Three-photon Rabi model with a Kerr term: can a converged truncation be trusted?

A doublet (σz = ±1, σ₊ = σ₋† = |↑⟩⟨↓|) couples to an untruncated oscillator a. In units of a's quantum,
H = a†a + 2.5σz + 0.0012a†²a² + 0.04(a³ + a†³)(σ₊ + σ₋).
Among the states that H connects to |2,↓⟩ (two quanta), the lowest level seems to settle when a few are kept. Is that plateau the sector's ground energy?

Bounds are rounded outwards (lower ones down, upper ones up). Gaps and percentages come from the printed numbers.

a³σ₊ annihilates |2,↓⟩, and a†³σ₊ and a†³σ₋ alternately generate |2,↓⟩, |5,↑⟩, |8,↓⟩, |11,↑⟩, |14,↓⟩, …. In this chain d(n) = ⟨n|H|n⟩ and β(n) = ⟨n−1|H|n⟩², counting sites from 0.
|6j+2,↓⟩: d(2j) = (6j+2) − 2.5 + 0.0012(6j+2)(6j+1) = 0.0432j² + 6.0216j − 0.4976, β(2j) = 0.0016(6j+2)(6j+1)(6j).
|6j+5,↑⟩: d(2j+1) = (6j+5) + 2.5 + 0.0012(6j+5)(6j+4) = 0.0432j² + 6.0648j + 7.524, β(2j+1) = 0.0016(6j+5)(6j+4)(6j+3).
Thus d = −0.4976, 7.524, 5.5672, 13.632, 11.7184, 19.8264, 17.956, 26.1072, … and β = 0, 0.096, 0.5376, 1.584, 3.4944, 6.528, 10.944, 17.0016, ….

Cut after sites 1, 2, 3, 4, 6 and 8, the chain gives the upper bounds −0.50954988, −0.50968274, −0.50968526, −0.50968531, −0.50968531 and −0.50968531.

Further along, a flat wave of alternating sign has about this energy:
n | (d(n) + d(n+1))/2 | β(n+1) | β(n+2) | mean d minus both √β
2 | 9.5996 | 1.584 | 3.4944 | 6.47
4 | 15.7724 | 6.528 | 10.944 | 9.91
10 | 34.8092 | 62.832 | 80.9856 | 17.9
20 | 68.2652 | 419.328 | 481.1136 | 25.9
40 | 141.6572 | 3050.4 | 3277.2096 | 29.2
100 | 413.6732 | 44950.656 | 46294.6176 | −13.5
200 | 1039.8332 | 352557.216 | 357836.6976 | −152
400 | 2940.1532 | 2792538.336 | 2813464.8576 | −408
1000 | 13825.1132 | 43373025.696 | 43503101.3376 | 644

For any weight q > 0, a link can lower the energy by at most qψ(n)² + (β/q)ψ(n−1)², by a completed square. So H ≥ diag R, with R(n) = d(n) − q(n) − β(n+1)/q(n+1) and q(0) = 0. The weights q(2j) = 0.001(6j+2)(6j+1) and q(2j+1) = 0.001(6j+5)(6j+4) give, for n ≥ 1,
R(2j) = 0.0432j² + 6.0216j − 0.4976 − 0.001(6j+2)(6j+1) − 1.6(6j+3) = 0.0072j² − 3.5964j − 5.2996,
R(2j+1) = 0.0432j² + 6.0648j + 7.524 − 0.001(6j+5)(6j+4) − 1.6(6j+6) = 0.0072j² − 3.5892j − 2.096.
So the lowest energy is E ≥ R(500) = −454.3996.

Now keep up to 600 sites exact. Positive Schur pivots on those sites prove each lower bound. With S = d(0) − E ≈ 450:
last site kept | lower (pivots) | upper (chain cut there) | gap/S | time
74 | −455 (tail) | 0 | 1.0 | 10 ms
144 | −455 (tail) | −46 | 0.91 | 20 ms
241 | −455 (tail) | −182 | 0.61 | 30 ms
351 | −455 (tail) | −326 | 0.29 | 30 ms
471 | −454.4 (tail) | −427.2 | 0.060 | 50 ms
599 | −450.0155 | −450.0117 | 8.4e-6 | 60 ms
(tail): set by the least R further out.

So the plateau is misleading: E lies at least 449.50 below −0.50968531. The last trial state peaks on site 517, |1553,↑⟩, with ⟨a†a⟩ ≈ 1550 and ⟨σz⟩ ≈ −0.001, where the chain cut after site 8 has ⟨a†a⟩ ≈ 2.00 and ⟨σz⟩ ≈ −0.997 (uncertified). The first bound is short by 0.98% of S.